Stretching zero-point energy of 2-bromopropionitrile

Consider the 8 bonds of 2-bromopropionitrile (SMILES CC(Br)C#N), leaving out all other motion: 1 is C–Br (1.989 Å, a = 1.56 Å⁻¹); 2 is C–C (1.460 Å, a = 1.88 Å⁻¹); 3 is C–N (1.159 Å, a = 2.16 Å⁻¹); 4 is C–C (1.526 Å, a = 1.76 Å⁻¹); 5 is C–H (1.099 Å, a = 1.96 Å⁻¹); 6 is C–H (1.099 Å, a = 1.92 Å⁻¹); 7 is C–H (1.099 Å, a = 1.92 Å⁻¹); 8 is C–H (1.102 Å, a = 1.93 Å⁻¹). With Δrᵢ a bond's extension and aᵢ its Morse parameter, let xᵢ = aᵢΔrᵢ ∈ ℝ, pᵢ = −i∂/∂xᵢ and yᵢ = 1 − exp(−xᵢ). Wilson's kinetic matrix and B3LYP/def2-SVP force constants, rounded and without couplings under 0.4%, give symmetric matrices g and f. In cm⁻¹, H = p·gp + y·fy, with

p·gp = 3.939p₁² + 9.93p₂² + 12.17p₃² + 8.703p₄² + 69.65p₅² + 66.84(p₆² + p₇²) + 67.54p₈² − 2.659p₁p₂ − 2.742p₁p₄ − 2.058p₁p₅ − 11.4p₂p₃ − 3.643p₂p₄ − 3.296p₂p₅ − 3.514p₄p₅ − 3.249p₄p₆ − 3.398p₄p₇ − 3.18p₄p₈ − 3.362p₆p₇ − 3.355p₆p₈ − 3.323p₇p₈,
y·fy = 25070y₁² + 37460y₂² + 107600y₃² + 36140y₄² + 34990y₅² + 36850y₆² + 36840y₇² + 35650y₈² + 4949y₁y₂ − 895.4y₁y₃ + 4082y₁y₄ + 743.1y₁y₅ + 1622y₂y₃ + 3990y₂y₄ + 1583y₂y₅ − 601.2y₃y₄ + 1070y₄y₅ + 641.7y₄y₆ + 831.1y₄y₇ + 1131y₄y₈.

Bound its lowest eigenvalue E. All claims are about this model, not about experiment.

Bounds, including any figure marked "at least", are rounded outwards (lower ones down, upper ones up); within lower bounds, ε and d·η/2 are rounded up, and the bonds' energies down. The percentages below come from the printed numbers.

Uncoupled, each bond would be a Morse oscillator with energy √(gᵢᵢfᵢᵢ) − gᵢᵢ/4, in all 313.262 + 607.417 + 1141.288 + 558.651 + 1543.694 + 1552.702 + 1552.489 + 1534.824 = 8804.327. Since |2gᵢⱼpᵢpⱼ| ≤ ε(gᵢᵢpᵢ² + gⱼⱼpⱼ²) for ε = |gᵢⱼ|/√(gᵢᵢgⱼⱼ), and likewise for f, paying for the cross terms leaves the shares (0.489, 0.009, 0.481, 0.292, 0.802, 0.881, 0.878, 0.884) of the gᵢᵢ and (0.829, 0.829, 0.973, 0.819, 0.949, 0.991, 0.988, 0.984) of the fᵢᵢ. So E ≥ 199.59 + 52.65 + 781.38 + 273.62 + 1347.95 + 1451.7 + 1446.84 + 1432.29 = 6986.02, and with one quantum in bond 2 the next level is at least 7091.21.

Completing a square with any vector field F(x) gives p·gp ≥ div F − F·g⁻¹F. Take F = N(y − η) for a matrix N with diagonal d, so that div F = Σdᵢ(1 − yᵢ), and put η = f⁻¹d/2. What remains is a quadratic form, and

E ≥ tr N − d·η/2 whenever f − Nᵀg⁻¹N ⪰ 0.

For N = diag(172.9, 252.4, 780.9, 315.5, 1441.7, 1485.5, 1484.2, 1471.9) that matrix has the pivots 16000, 26900, 25900, 20000, 2580, 3080, 2280, 4.35, and E ≥ 7405 − 62.24. The choice N = √(gf) makes the matrix vanish. Its trace is half the sum of the harmonic frequencies 561.6, 945.9, 1156.8, 2383.6, 3045.6, 3121.3, 3156.0, 3177.8, which before their rounding is at least 8774.33. It has d = (298.60, 557.80, 1122.69, 546.75, 1560.04, 1568.82, 1568.56, 1551.08) and η = (0.00462, 0.00625, 0.00521, 0.00590, 0.0220, 0.0212, 0.0212, 0.0217), whose unrounded values give d·η/2 ≤ 74.24.

From above, take the product of exp(−bᵢ(1 − mᵢ)xᵢ + bᵢyᵢ), with b = (79.78, 61.42, 94.03, 64.44, 22.41, 23.48, 23.48, 22.97) and means ⟨y⟩ = m = (0.00486, 0.00692, 0.0053, 0.00605, 0.022, 0.0212, 0.0212, 0.0217). Its energy is 4365.31 (kinetic) + 4365.66 (variances) + 74.84 (m·fm). Ritz's method multiplies it by polynomials in y. Each distance below is to the best opposite bound, 8700.09 or 8700.49, relative to the anharmonic correction 74.24.

method | bound | distance | time
N diagonal | ≥ 7342.76 | 1830% | 60 ms
N on bonds that meet (34 entries) | ≥ 8668.7 | 43% | 70 ms
N full (64 entries) | ≥ 8700.09 | 0.54% | 50 ms
degree 0 (1 function) | ≤ 8805.9 | 143% | 70 ms
degree 2 (45 functions) | ≤ 8709.7 | 13% | 60 ms
degree 4 (495 functions) | ≤ 8701.4 | 1.8% | 80 ms
degree 6 (3003 functions) | ≤ 8700.49 | 0.54% | 200 ms

Temple's inequality cannot start, since 7091.21 is 1610 below the trial energy. So 8700.09 ≤ E ≤ 8700.49 for 2-bromopropionitrile, and the uncoupled value is too high by at least 100.

Forcing some entries of N to zero, and maximizing its trace again, shows what the 5 kinds of pair with the largest |NᵢⱼNⱼᵢ| are worth; the loss is the fall in the lower bound. Couplings are relative to the geometric mean of the diagonal, and the correlation of the y's is the Ritz state's.

pairs | bonds | in g | in f | correlation | loss
(2,3) | C–C, C–N | −0.519 | 0.013 | −0.274 | 440
(2,4) | C–C, C–C | −0.196 | 0.054 | −0.135 | 81
(1,4) | C–Br, C–C | −0.234 | 0.068 | −0.154 | 83
(1,2) | C–Br, C–C | −0.213 | 0.081 | −0.160 | 67
(4,6) | C–C, C–H | −0.067 | 0.009 | −0.034 | 39

For other masses, recalculate the full N, and the Ritz value at degree 6 with b and m adapted to the new g. A deuteron on bond 5 makes g₅₅ = 37.55 and 8289.86 ≤ E ≤ 8290.28. A deuteron on bond 6 makes g₆₆ = 36.03 and 8289.49 ≤ E ≤ 8289.89. A deuteron on bond 7 makes g₇₇ = 36.03 and 8289.45 ≤ E ≤ 8289.85. A deuteron on bond 8 makes g₈₈ = 36.41 and 8294.30 ≤ E ≤ 8294.70. These brackets do not decide which site is lowest.

Gaps and ratios use the printed bounds unless stated. Intermediate decimals and uncertified values are each rounded from full precision. The final lower bound is that of the full N, kept to eight decimals.